A renormalized lower bound for the spin-1 Heisenberg chain with biquadratic exchange

Each site n ∈ ℤ has a spin Sₙ of length 1 (ħ = 1), and

H = Σₙ [Sₙ·Sₙ₊₁ + 0.1 (Sₙ·Sₙ₊₁)²].

Bound the ground-state energy per site, e, by consistent marginals that a matrix-product tensor compresses.

Bounds are rounded outwards (lower ones down, upper ones up). Gaps come from the printed numbers.

Take the matrix-product state with A(+) = [[−2, −9], [0, 2]], A(0) = [[6, −3], [−3, −6]] and A(−) = [[2, 0], [9, −2]]. On the entries 11, 12, 22 of a symmetric M, its transfer map M → ΣAMAᵀ is [[44, 0, 90], [0, −35, 0], [90, 0, 44]], with leading eigenvalue 134. Contracting with the fixed point [[0.500, 0], [0, 0.500]] (shown rounded) on both sides gives ⟨Sₙ·Sₙ₊₁⟩ = −1.3287 and ⟨(Sₙ·Sₙ₊₁)²⟩ = 2.0000, so e ≤ −1.1287. Bond dimension χ = 48 gives e ≤ −1.1686. The best product state found has −0.8000, which puts the correlation energy at about 0.3686. Gaps to −1.1686, in brackets below, are fractions of that.

Minimizing the energy over density matrices of a window whose left and right marginals agree gives e ≥ −1.60001 on 2 sites (117%), −1.238 on 3 (19%), −1.238 on 4 (19%) and −1.191 on 5 (6.1%), the last in 0.2 s.

Beyond four sites, keep only ω = (1⊗W⊗1)ρ(1⊗W⊗1)ᵀ, of side 9χ², where W sends the inner spins to the product of their matrices: ++ → [[4, 0], [0, 4]], +0 → [[15, 60], [−6, −12]], +− → [[−85, 18], [18, −4]], 0+ → [[−12, −60], [6, 15]], 00 → [[45, 0], [0, 45]], 0− → [[−15, 6], [−60, 12]], −+ → [[−4, −18], [−18, −85]], −0 → [[12, −6], [60, −15]], −− → [[4, 0], [0, 4]], and so on. If R and L multiply in one more spin's matrix on the right and on the left, the next length's ω′ ⪰ 0 has tr_right ω′ = (1⊗R)ω(1⊗R)ᵀ and tr_left ω′ = (L⊗1)ω(L⊗1)ᵀ. The state is also averaged over rotations about z and the rotation by π about x, which the four-site ρ must respect. The true state meets all these conditions whatever the tensor, so each entry below is a lower bound on e. A column ends when it stalls, closes the gap or grows costly.

sites | side of ρ | the tensor above | a χ = 3 tensor with energy −1.141
6 | 729 | −1.192 (6.3%), 0.2 s | −1.191 (6.1%), 1 s
8 | 6561 | −1.186 (4.7%), 0.2 s | −1.1783 (2.6%), 4 s
12 | 3¹² | −1.185 (4.4%), 0.4 s | −1.1741 (1.5%), 8 s
16 | 3¹⁶ | −1.185 (4.4%), 0.8 s | −1.1737 (1.4%), 9 s
24 | 3²⁴ | not run | −1.1737 (1.4%), 18 s

Compression leaves a gap of 0.0051 at best in this table, 4.4 times smaller than the 0.0224 of five full sites. A random χ = 2 tensor gives −1.189 (5.5%) on 12 sites. Altogether −1.1737 ≤ e ≤ −1.1686. The lower bound comes from the table's entry for 24 sites and χ = 3, and the upper from the state with χ = 48, by separate certificates that are not printed.

uncertified mean | optimum on 24 sites, χ = 3 | a trial state of large χ
Sₙ·Sₙ₊₁ | −1.4060 | −1.3970
(Sₙ·Sₙ₊₁)² | 2.3234 | 2.2828